Order of two Bloch levels at k = (0, 1/2, 0) in a monoclinic lattice with space group P2/c

A particle in the infinite continuum has H = −∇² + V, with

V = 0.2 C₁ − 0.2 C₂ − 0.1 C₃
C₁ = cos x
C₂ = cos x cos y
C₃ = sin(x − z) sin y

The coordinates are the phases bᵢ·r of the cell's reciprocal basis, so ∇² = ∂x² + 0.5∂x∂z + 0.75∂y² + 2∂z², with energies in units of ħ²b₁²/2m. Reciprocal vectors G = (h, j, l) have integer entries, and |G|² = h² + 0.5hl + 0.75j² + 2l².

At Bloch vector k = (0, 1/2, 0), sector A is even under (x, y, z) → (−x, y, −z + π) and (x, −y, z + π). Sector B is odd under (−x, −y, −z) and (x, −y, z + π). Bound their lowest levels, E_A and E_B, and Δ = E_B − E_A.

Bounds are rounded outwards (lower ones down, upper ones up). Percentages and bounds on Δ come from the printed numbers.

Term by term V ≥ −(0.2×1 + 0.2×1 + 0.1×1) = −0.5, and subdividing the cell proves V ≥ v = −0.424.

Sector A has symmetrized waves of kinetic energy 0.1875, 1.1875, 1.6875, …, of which twelve are needed.

function | kinetic energy t | mean square
f₁ = cos(y/2) | 0.1875 | 1/2
f₂ = cos x cos(y/2) | 1.1875 | 1/4
f₃ = cos(3y/2) | 1.6875 | 1/2
f₄ = sin(y/2) sin z | 2.1875 | 1/4
f₅ = cos x cos(3y/2) | 2.6875 | 1/4
f₆ = sin(x − z) sin(y/2) | 2.6875 | 1/4
f₇ = sin(3y/2) sin z | 3.6875 | 1/4
f₈ = cos 2x cos(y/2) | 4.1875 | 1/4
f₉ = sin(x − z) sin(3y/2) | 4.1875 | 1/4
f₁₀ = sin(2x − z) sin(y/2) | 5.1875 | 1/4
f₁₁ = cos 2x cos(3y/2) | 5.6875 | 1/4
f₁₂ = sin(2x − z) sin(3y/2) | 6.6875 | 1/4

C₁f₁ = f₂
C₂f₁ = (1/2) f₂ + (1/2) f₅
C₃f₁ = (1/2) f₆ + (1/2) f₉
Vf₁ = 0.1 f₂ − 0.1 f₅ − 0.05 f₆ − 0.05 f₉
C₁f₂ = (1/2) f₁ + (1/2) f₈
C₂f₂ = (1/4) f₁ + (1/4) f₃ + (1/4) f₈ + (1/4) f₁₁
C₃f₂ = −(1/4) f₄ − (1/4) f₇ + (1/4) f₁₀ + (1/4) f₁₂
Vf₂ = 0.05 f₁ − 0.05 f₃ + 0.025 f₄ + 0.025 f₇ + 0.05 f₈ − 0.025 f₁₀ − 0.05 f₁₁ − 0.025 f₁₂

So f₁ has energy θ = 0.1875, and squared couplings (after normalization) w₂ = 0.1²/2 = 0.005, w₅ = 0.1²/2 = 0.005, w₆ = 0.05²/2 = 0.00125 and w₉ = 0.05²/2 = 0.00125. Orthogonal to f₁ and f₂, H ≥ t + v ≥ 1.6875 − 0.424 = 1.2635. So E = 0.1791 is a lower bound if the Schur complement of H − E on f₁ and f₂ is nonnegative. Each other function lowers that by at most the product of its couplings over t + v − E, which leaves 1/2 × [[a, b], [b, c]], with
a = 0.0084 − 0.00625/2.0844 − 0.00125/3.5844 ≥ 0.00505
c = 0.5042 − 0.0025/1.0844 − 0.0003125/1.5844 − 0.0003125/3.0844 − 0.00125/3.5844 − 0.0003125/4.5844 − 0.00125/5.0844 − 0.0003125/6.0844 ≥ 0.50088
b = 0.05
As a > 0 and ac ≥ b², E_A ≥ 0.1791. From above, f₁ + u f₂ has energy (0.1875 + 0.1 u + 0.59375 u²)/(1 + 0.5 u²), and u = −0.1 gives E_A ≤ 0.1826.

Sector B starts at t = 0.1875, 1.1875, 1.6875, …, of which twelve are needed.

function | t | mean square
g₁ = sin(y/2) | 0.1875 | 1/2
g₂ = cos x sin(y/2) | 1.1875 | 1/4
g₃ = sin(3y/2) | 1.6875 | 1/2
g₄ = cos(y/2) sin z | 2.1875 | 1/4
g₅ = cos x sin(3y/2) | 2.6875 | 1/4
g₆ = sin(x − z) cos(y/2) | 2.6875 | 1/4
g₇ = cos(3y/2) sin z | 3.6875 | 1/4
g₈ = cos 2x sin(y/2) | 4.1875 | 1/4
g₉ = sin(x − z) cos(3y/2) | 4.1875 | 1/4
g₁₀ = sin(2x − z) cos(y/2) | 5.1875 | 1/4
g₁₁ = cos 2x sin(3y/2) | 5.6875 | 1/4
g₁₂ = sin(2x − z) cos(3y/2) | 6.6875 | 1/4

C₁g₁ = g₂
C₂g₁ = −(1/2) g₂ + (1/2) g₅
C₃g₁ = (1/2) g₆ − (1/2) g₉
Vg₁ = 0.3 g₂ − 0.1 g₅ − 0.05 g₆ + 0.05 g₉
C₁g₂ = (1/2) g₁ + (1/2) g₈
C₂g₂ = −(1/4) g₁ + (1/4) g₃ − (1/4) g₈ + (1/4) g₁₁
C₃g₂ = −(1/4) g₄ + (1/4) g₇ + (1/4) g₁₀ − (1/4) g₁₂
Vg₂ = 0.15 g₁ − 0.05 g₃ + 0.025 g₄ − 0.025 g₇ + 0.15 g₈ − 0.025 g₁₀ − 0.05 g₁₁ + 0.025 g₁₂

Here θ = 0.1875, and w₂ = 0.3²/2 = 0.045, w₅ = 0.1²/2 = 0.005, w₆ = 0.05²/2 = 0.00125 and w₉ = 0.05²/2 = 0.00125. Keeping g₁ and g₂, with E = 0.1407 below 1.6875 − 0.424:
a = 0.0468 − 0.00625/2.1228 − 0.00125/3.6228 ≥ 0.04351
c = 0.5234 − 0.0025/1.1228 − 0.0003125/1.6228 − 0.0003125/3.1228 − 0.01125/3.6228 − 0.0003125/4.6228 − 0.00125/5.1228 − 0.0003125/6.1228 ≥ 0.51741
b = 0.15
As a > 0 and ac ≥ b², E_B ≥ 0.1407. From above, g₁ + u g₂ has energy (0.1875 + 0.3 u + 0.59375 u²)/(1 + 0.5 u²), and u = −0.29 gives E_B ≤ 0.1444.

So far −0.0419 ≤ Δ ≤ −0.0347, which already puts B lower. Now let P project on a sector's n functions of least kinetic energy, listed above or not. Ritz's upper bound ignores the rest. Schur's lower bound keeps the couplings to them, but lowers V to −0.424 among them. Aronszajn's lowers W = V + 0.424 ≥ 0 to WP(PWP)⁻¹PW, and also bounds the second level, which Temple's inequality needs.

sector | n | Ritz (upper) | Schur | Aronszajn | Temple | (upper − best lower)/splitting | time
A | 1 | 0.188 | 0.175 | 0.175 | 0.166 | 34% | 5 ms
A | 3 | 0.1826 | 0.1791 | 0.1792 | 0.1749 | 8.8% | 5 ms
A | 8 | 0.17998 | 0.17960 | 0.17961 | 0.17864 | 0.96% | 6 ms
A | 19 | 0.17964680 | 0.17964633 | 0.17964633 | 0.17964278 | 0.0012% | 7 ms
B | 1 | 0.188 | 0.114 | 0.124 | 0.116 | 166% | 5 ms
B | 3 | 0.1443 | 0.1406 | 0.1407 | 0.1362 | 9.4% | 5 ms
B | 8 | 0.14179 | 0.14113 | 0.14114 | 0.13951 | 1.7% | 5 ms
B | 19 | 0.14119573 | 0.14119503 | 0.14119503 | 0.14119005 | 0.0018% | 6 ms

Hence −0.03845177 ≤ Δ ≤ −0.03845060, and B is lower. Among all the levels at this k (uncertified), E_A is band 2 and E_B is band 1.

First-order perturbation theory gives Δ = 0, missing the splitting. Second order gives 0.1875 − 0.005/1 − 0.00625/2.5 − 0.00125/4 ≈ 0.179688 for A, which is provably too high, by about 0.11% of |Δ|. For B it gives 0.1875 − 0.045/1 − 0.00625/2.5 − 0.00125/4 ≈ 0.139688, which is provably too low, by about 3.9% of |Δ|.

Against E_B ≈ 0.1411951 (from a more precise calculation), at n = 8 the Ritz value, 0.1417839, is 0.0005888 too high and the Schur bound, 0.1411304, is 0.0000647 too low. The omitted part of the state has mean kinetic energy 4.3 and mean potential −0.02 (uncertified), where the bound assumes −0.424. Giving every omitted function the least of their kinetic energies, 4.1875, makes the Schur bound 0.1411112, which multiplies its error by 1.3. Using the floor −0.5 instead makes the Schur bound 0.1411167, which multiplies its error by 1.2.